⁹⁵Rh in the f5/2–p3/2–p1/2–g9/2 shell model with a Gaussian force, spin 7/2

⁹⁵Rh is modelled as 17 protons outside an inert ⁷⁸Ni core, in the finite basis of the orbits 0f5/2, 1p3/2, 1p1/2 and 0g9/2 at ε = 0, 1.1, 2.5 and 4 MeV. They interact only through the force v exp(−r₁₂²/(0.8 b)²), for oscillator orbitals of length b, with v = −32 MeV in spin singlets and 0 MeV in triplets. Bound E, the lowest of the 292 levels with spin I = 7/2 and either parity.

Bounds are rounded outwards (lower ones down, upper ones up). Gaps come from the printed numbers, and each set of other percentages is rounded to sum to 100%, counting any unlisted rest.

Some diagonal elements of the interaction V, in MeV:
p3/2–p3/2, J = 0, 2: −1.25, −0.37
p3/2–p1/2, J = 1, 2: 0, −0.74
p3/2–g9/2, J = 3…6: −0.63, −0.05, −0.23, 0
p1/2–p1/2, J = 0: −0.63
p1/2–g9/2, J = 4, 5: −0.02, −0.35
g9/2–g9/2, J = 0, 2, 4, 6, 8: −1.30, −0.50, −0.25, −0.16, −0.12
Between J = 0 pairs in f5/2, p3/2, p1/2, g9/2, V ≈ [−1.15, −0.47, −0.33, −1.11; −0.47, −1.25, −0.89, −0.59; −0.33, −0.89, −0.63, −0.42; −1.11, −0.59, −0.42, −1.30].

Average over all determinants of (f5/2)⁶ (p3/2)⁴ (p1/2)² (g9/2)⁵. Pair counts times means of the unrounded V are 15·(−0.3000) for f5/2–f5/2, 24·(−0.2308) for f5/2–p3/2, 12·(−0.2113) for f5/2–p1/2, 30·(−0.2934) for f5/2–g9/2, 6·(−0.5162) for p3/2–p3/2, 8·(−0.4608) for p3/2–p1/2, 20·(−0.1852) for p3/2–g9/2, 1·(−0.6270) for p1/2–p1/2, 10·(−0.2016) for p1/2–g9/2 and 10·(−0.2281) for g9/2–g9/2. With Σε = 29.4, this centroid, taken without regard to spin, is −7.39.

H is the sum over 136 pairs of V + (ε₁ + ε₂)/16, whose lowest eigenvalues are at least −2.831 (J = 0⁺), −1.310 (J = 2⁺), −0.976 (J = 0⁺) and −0.669 (J = 7⁻). So E ≥ 136·(−2.831) ≥ −385.02. By Sasaki's bound one pair state holds at most (17 − 1)/2 = 8 pairs, so filling the multiplets gives E ≥ 8·(−2.831) + 40·(−1.310) + 8·(−0.976) + 80·(−0.669) ≥ −136.38.

Minimizing ⟨H⟩ over two-body density matrices that obey necessary conditions gives a lower bound. Coupled to good angular momentum, the matrix has 65 entries, with ⟨I²⟩ = 63/4 (which fixes the spin only on average). D, Q and G require ⟨O†O⟩ ≥ 0 for O = aa, a†a† and a†a, and T1 and T2 require ⟨O†O + OO†⟩ ≥ 0 for a†a†a† and a†a†a, in blocks labelled by the rank and parity of O. Where a row's optimum clearly violates a block not yet imposed, one is named.
conditions | blocks, largest size | E ≥ | gap | violated eigenvalue | time
D | 13, 6 | −271.07 | 8591% | G(1⁺): −21 | 30 ms
DQ | 26, 6 | −17.71 | 311% | G(1⁺): −0.87 | 40 ms
DG | 29, 9 | −9.85 | 54% | Q(0⁺): −0.092 | 70 ms
DQG | 42, 9 | −9.46 | 42% | T2(3/2⁺): −0.20 | 70 ms
+T1 | 63, 16 | −9.45 | 41% | T2(3/2⁺): −0.037 | 0.2 s
+T2 | 88, 50 | −9.34 | 38% | – | 1 s
From above, diagonalization in the better parity sector (881 states, 0.4 s) gives −8.19. So −9.34 ≤ E ≤ −8.19 MeV, with the lower bound from the +T2 row, whose own certificate isn't printed. Gaps to that upper bound are shares of 3.06 MeV, the depth of V's lowest eigenvalue.

In the trial state, the DQG certificate's squares make up its gap of 1.27 MeV (G 97%, Q 3%). Of its 16 G blocks, these matter most. Listed, from unrounded values, are the lowest eigenvalue at the DQ optimum, the MeV lost if the block is dropped, its squares' value in the trial state, and the main transitions in its leading square.
block | eigenvalue | loss | value | transitions
(1⁺) | −0.87 | 0.17 | 0.02 | 34% f5/2→f5/2, 24% p3/2→f5/2, 22% f5/2→p3/2
(3⁺) | −0.61 | 0.16 | 0.22 | 34% f5/2→f5/2, 29% p1/2→f5/2, 13% f5/2→p1/2
(2⁻) | −0.21 | 0.11 | 0.04 | 98% g9/2→f5/2
(4⁻) | −0.49 | 0.047 | 0.06 | 42% g9/2→p1/2, 32% g9/2→f5/2, 23% g9/2→p3/2
(3⁻) | −0.36 | 0.020 | 0.03 | 54% g9/2→p3/2, 44% g9/2→f5/2
(5⁺) | −0.41 | 0.016 | 0.81 | 73% g9/2→g9/2, 27% f5/2→f5/2
(5⁻) | −0.49 | 0.0060 | 0.02 | 77% g9/2→f5/2, 17% g9/2→p3/2, 4% g9/2→p1/2

The orbits' occupations (uncertified), and the number of pairs in the fullest J = 0 state:
optimum | f5/2 | p3/2 | p1/2 | g9/2 | pairs
DQ | 5.59 | 3.35 | 1.42 | 6.64 | 6.54
DQG | 5.93 | 3.95 | 1.95 | 5.16 | 1.80
+T1 | 5.93 | 3.95 | 1.95 | 5.16 | 1.79
+T2 | 5.94 | 3.96 | 1.96 | 5.15 | 1.73
diagonalization | 5.97 | 3.98 | 1.98 | 5.06 | 1.02

The lowest level of each of these spins, with the same H, has these two lower bounds and upper bound:
I | DQG | +T2 | E ≤
1/2 | −9.61 | −9.56 | −7.55
3/2 | −9.58 | −9.52 | −7.81
5/2 | −9.53 | −9.45 | −7.97
7/2 | −9.46 | −9.34 | −8.19
9/2 | −9.36 | −9.20 | −8.81
11/2 | −9.24 | −9.03 | −7.87
13/2 | −9.10 | −8.82 | −7.91
These figures can't order I = 1/2, 3/2, 5/2, 7/2, 11/2 or 13/2 against I = 9/2.